Gap of an XYZ ferromagnet at its factorizing field on the breathing pyrochlore lattice

Spins ½ sit on the breathing pyrochlore lattice (each site has 3 up-tetrahedron bonds and 3 down-tetrahedron bonds). H sums a term h over the bonds: P + (1/2)Q on up-tetrahedron bonds and 2P + Q on down-tetrahedron bonds, where P projects on |↑↑⟩ − 2|↓↓⟩ and Q on the singlet. Bound the least nonzero level Δ in the limit of large tori.

All bounds are rounded outwards (lower ones down, upper ones up). The percentage width comes from the printed bounds.

In Pauli matrices, h = 3/8 − (13/40)XX′ + (3/40)YY′ + (1/8)ZZ′ − (3/20)(Z + Z′) on up-tetrahedron bonds and h = 3/4 − (13/20)XX′ + (3/20)YY′ + (1/4)ZZ′ − (3/10)(Z + Z′) on down-tetrahedron bonds. The two uniform products of |↑⟩ ± (√2/2)|↓⟩ have zero energy, and overlap by 1/3 per site.

Upper bounds. Call one ground state's spin 0 and the orthogonal spin 1. Then h on up-tetrahedron bonds gives 01 the energy 13/20 and 11 the energy 1/5, with amplitude 3/20 for 01 ↔ 10 and −√2/5 for 01 ↔ 11; h on down-tetrahedron bonds gives 01 the energy 13/10 and 11 the energy 2/5, with amplitude 3/10 for 01 ↔ 10 and −2√2/5 for 01 ↔ 11. Waves of a few flips become orthogonal to both ground states on large tori. One flip spread evenly over all sites costs 3 × 4/5 + 3 × 8/5 = 36/5. The normalized uniform waves of one flip, two on up-tetrahedron bonds and two on down-tetrahedron bonds have the matrix [[36/5,−2√3/5,−4√3/5], [−2√3/5,56/5,0], [−4√3/5,0,107/10]], whose lowest level gives Δ ≤ 6.63. The best one-flip Bloch wave found gives Δ ≤ 5.41. Bloch waves of all configurations within 1, 2 moves of one flip (16, 96 per cell, 0.06 s) give 5.23, 5.20, and 94.7% of the best one's weight is on single flips. Allowing up to 4 moves gains nothing in the first 3 digits.

Lower bounds come from H² ≥ γH. In H², products of disjoint bonds are ≥ 0, and adjacent ones obey {h,h′} ≥ −c(h + h′), with c set by the worse parity sector of three spins:
down-tetrahedron then down-tetrahedron, on ↓↑↑, ↑↓↑, ↑↑↓, ↓↓↓: h + h′ = [[9,−5,0,−8], [−5,10,−5,0], [0,−5,9,−8], [−8,0,−8,32]]/10, {h,h′} = [[40,−45,89,−168], [−45,50,−45,80], [89,−45,40,−168], [−168,80,−168,512]]/100, c = 49/90
down-tetrahedron then up-tetrahedron, on ↓↑↑, ↑↓↑, ↑↑↓, ↓↓↓: h + h′ = [[14,−10,0,−8], [−10,15,−5,0], [0,−5,13,−16], [−8,0,−16,48]]/20, {h,h′} = [[40,−45,89,−168], [−45,50,−45,80], [89,−45,40,−168], [−168,80,−168,512]]/200, c = 0.3878 ≤ 0.388
up-tetrahedron then up-tetrahedron, on ↓↑↑, ↑↓↑, ↑↑↓, ↓↓↓: h + h′ = [[9,−5,0,−8], [−5,10,−5,0], [0,−5,9,−8], [−8,0,−8,32]]/20, {h,h′} = [[40,−45,89,−168], [−45,50,−45,80], [89,−45,40,−168], [−168,80,−168,512]]/400, c = 49/180
Also (1/2)h ≤ h² ≤ h on up-tetrahedron bonds and h ≤ h² ≤ 2h on down-tetrahedron bonds. So the weakest bonds, the down-tetrahedron ones, are left with γ = 1 − 6 × 0.388 − 4 × 49/90 ≈ −3.5, which proves nothing.

Knabe's argument squares the star of bonds at each site, which counts each adjacent pair once and each h² twice. The star of 6 has gap ≥ 0.617. Then the weakest bonds, the down-tetrahedron ones, are left with γ = 0.617 + 0.617 − 2 ≈ −0.77, which proves nothing.
The triangles of bonds have gap 19/20 or 19/10. Square each instead, correct the count of h², and pay c for the adjacent pairs left over. Then the weakest bonds, the up-tetrahedron ones, are left with γ = 2 × 0.95 − 1 − 6 × 0.388 ≈ −1.4, which proves nothing.

A semidefinite program instead splits H² − γH, sharing out its nearby products and each P and Q among clusters so that every cluster's operator is ≥ 0:
clusters added | shapes so far | unknown weights | Δ ≥ | seconds
three connected sites | 3 | 8 | fails (≈ −0.29) | 0.03
a site with its neighbours and all their mutual bonds | 4 | 28 | 1.45 | 0.2
loops of 3 and 6 sites | 5 | 36 | 1.93 | 0.3
all connected sets of 4 | 13 | 88 | 1.93 | 0.5
all connected sets of 5 | 29 | 316 | 2.56 | 1
two loops with a common bond, up to 7 sites | 31 | 368 | 3.61 | 2
Without the products of disjoint bonds, the last row would give 1.32.

So 3.61 ≤ Δ ≤ 5.20, a width of 31% of the upper bound.